Spectral gap of a quantum graph with 14 vertices and 18 wires

The wires are AD, AK, CE, EG, EN, FH, FJ, GI, HI, IJ of length 1; AB, BC, BL, CF, DG, DM, FI, HJ of length 2. The Hamiltonian is −d²/dx², with ψ continuous and outgoing slopes that add up to zero at each vertex, so λ₁ = 0. Bound the gap λ₂. How far does it fall when a wire is cut at its midpoint?

Bounds are rounded outwards (lower ones down, upper ones up). Percentages and ratios come from the printed bounds.

Cutting AK, BL, DM or EN disconnects the graph, so rearrangement compares it only with an interval of the same length 26 (Nicaise): λ₂ ≥ π²/676 ≥ 0.0146.

From above, take ψ linear on each wire, with A = 11, B = 9, C = −1, D = 9, E = −2, F = −9, G = −3, H = −10, I = −9, J = −10, K = 12, L = 12, M = 12, N = −2.

wire | ℓ | ∫ψ′² | ∫ψ | ∫ψ²
AB | 2 | 2 | 20 | 602/3
AD | 1 | 4 | 10 | 301/3
AK | 1 | 1 | 23/2 | 397/3
BC | 2 | 50 | 8 | 146/3
BL | 2 | 9/2 | 21 | 222
CE | 1 | 1 | −3/2 | 7/3
CF | 2 | 32 | −10 | 182/3
DG | 2 | 72 | 6 | 42
DM | 2 | 9/2 | 21 | 222
EG | 1 | 1 | −5/2 | 19/3
EN | 1 | 0 | −2 | 4
FH | 1 | 1 | −19/2 | 271/3
FI | 2 | 0 | −18 | 162
FJ | 1 | 1 | −19/2 | 271/3
GI | 1 | 36 | −6 | 39
HI | 1 | 1 | −19/2 | 271/3
HJ | 2 | 0 | −20 | 200
IJ | 1 | 1 | −19/2 | 271/3
all | 26 | 212 | −1/2 | 5411/3

With its mean removed, λ₂ ≤ 212/(5411/3 − (−1/2)²/26) = 66144/562741 ≤ 0.1176.

On all such functions, ∫ψ′² − 0.114∫ψ² has the diagonal (2.348, 1.272, 1.81, 1.81, 2.886, 2.772, 2.348, 2.348, 3.31, 2.348, 0.962, 0.424, 0.424, 0.962) and the off-diagonals −1.019 for ℓ = 1 and −0.538 for ℓ = 2. Of its pivots 2.35, 1.15, 1.56, 1.31, 2.22, 2.53, 1.62, 1.93, 1.65, −0.758, 0.321, 0.110, 0.058, 0.365, one is negative, so these functions' gap exceeds 0.114. The rest of a general ψ vanishes at the vertices, adds its energy without a cross term, and costs at least π²/4. By Cauchy–Schwarz, 1/λ₂ ≤ 1/0.114 + 4/π², so λ₂ ≥ 0.1089. Dividing the wires into equal elements, the same two arguments give:

length | nodes | lower | upper | width/upper | time
1 | 22 | 0.1131 | 0.1145 | 1.2% | 2 ms
1/2 | 48 | 0.11328 | 0.11362 | 0.30% | 3 ms
1/4 | 100 | 0.113332 | 0.113415 | 0.073% | 8 ms
1/8 | 204 | 0.113343 | 0.113365 | 0.019% | 30 ms

On a wire of length ℓ, a solution of energy k² is fixed by its end values, which allows an exact count. The number of levels below k² is Σ⌊kℓ/π⌋ plus the number of negative Gaussian pivots of the vertex matrix with diagonal Σ cot kℓ and off-diagonals −1/sin kℓ.

Here every kℓ is below π, so only the pivots count.

k | pivots, A to N | count
0.33667 | 6.97, 3.39, 4.61, 3.88, 6.57, 7.49, 4.79, 5.73, 4.87, −2.37, 0.937, 0.293, 0.080, 0.00070 | 1
0.33668 | 6.97, 3.39, 4.61, 3.88, 6.57, 7.49, 4.79, 5.73, 4.87, −2.37, 0.937, 0.293, 0.080, −0.0066 | 2

The count alone gives 0.1133466 ≤ λ₂ ≤ 0.1133535, and its lower bound is 7.8 times the first one.

A cut only removes a constraint, so it cannot raise λ₂. The same count is repeated for each wire that lies on a loop.

cut | trial ψ at its vertices | new λ₂ ≥ | new λ₂ ≤ | change of midpoint
DG | 9, −3 | 0.042054 | 0.042055 | −63%
BC | 9, −1 | 0.045738 | 0.045739 | −60%
CF | −1, −9 | 0.072836 | 0.072837 | −36%
GI | −3, −9 | 0.053353 | 0.053354 | −53%
AB | 11, 9 | 0.068993 | 0.068994 | −39%
AD | 11, 9 | 0.061478 | 0.061479 | −46%
CE | −1, −2 | 0.10921 | 0.10922 | −3.6%
EG | −2, −3 | 0.11204 | 0.11205 | −1.2%
FH | −9, −10 | 0.11258 | 0.11259 | −0.67%
FJ | −9, −10 | 0.11258 | 0.11259 | −0.67%
HI | −10, −9 | 0.11020 | 0.11021 | −2.8%
IJ | −9, −10 | 0.11020 | 0.11021 | −2.8%
FI | −9, −9 | 0.11307 | 0.11308 | −0.24%
HJ | −10, −10 | 0.11334 | 0.11335 | unresolved

Among these, the largest fall is 63%, for DG.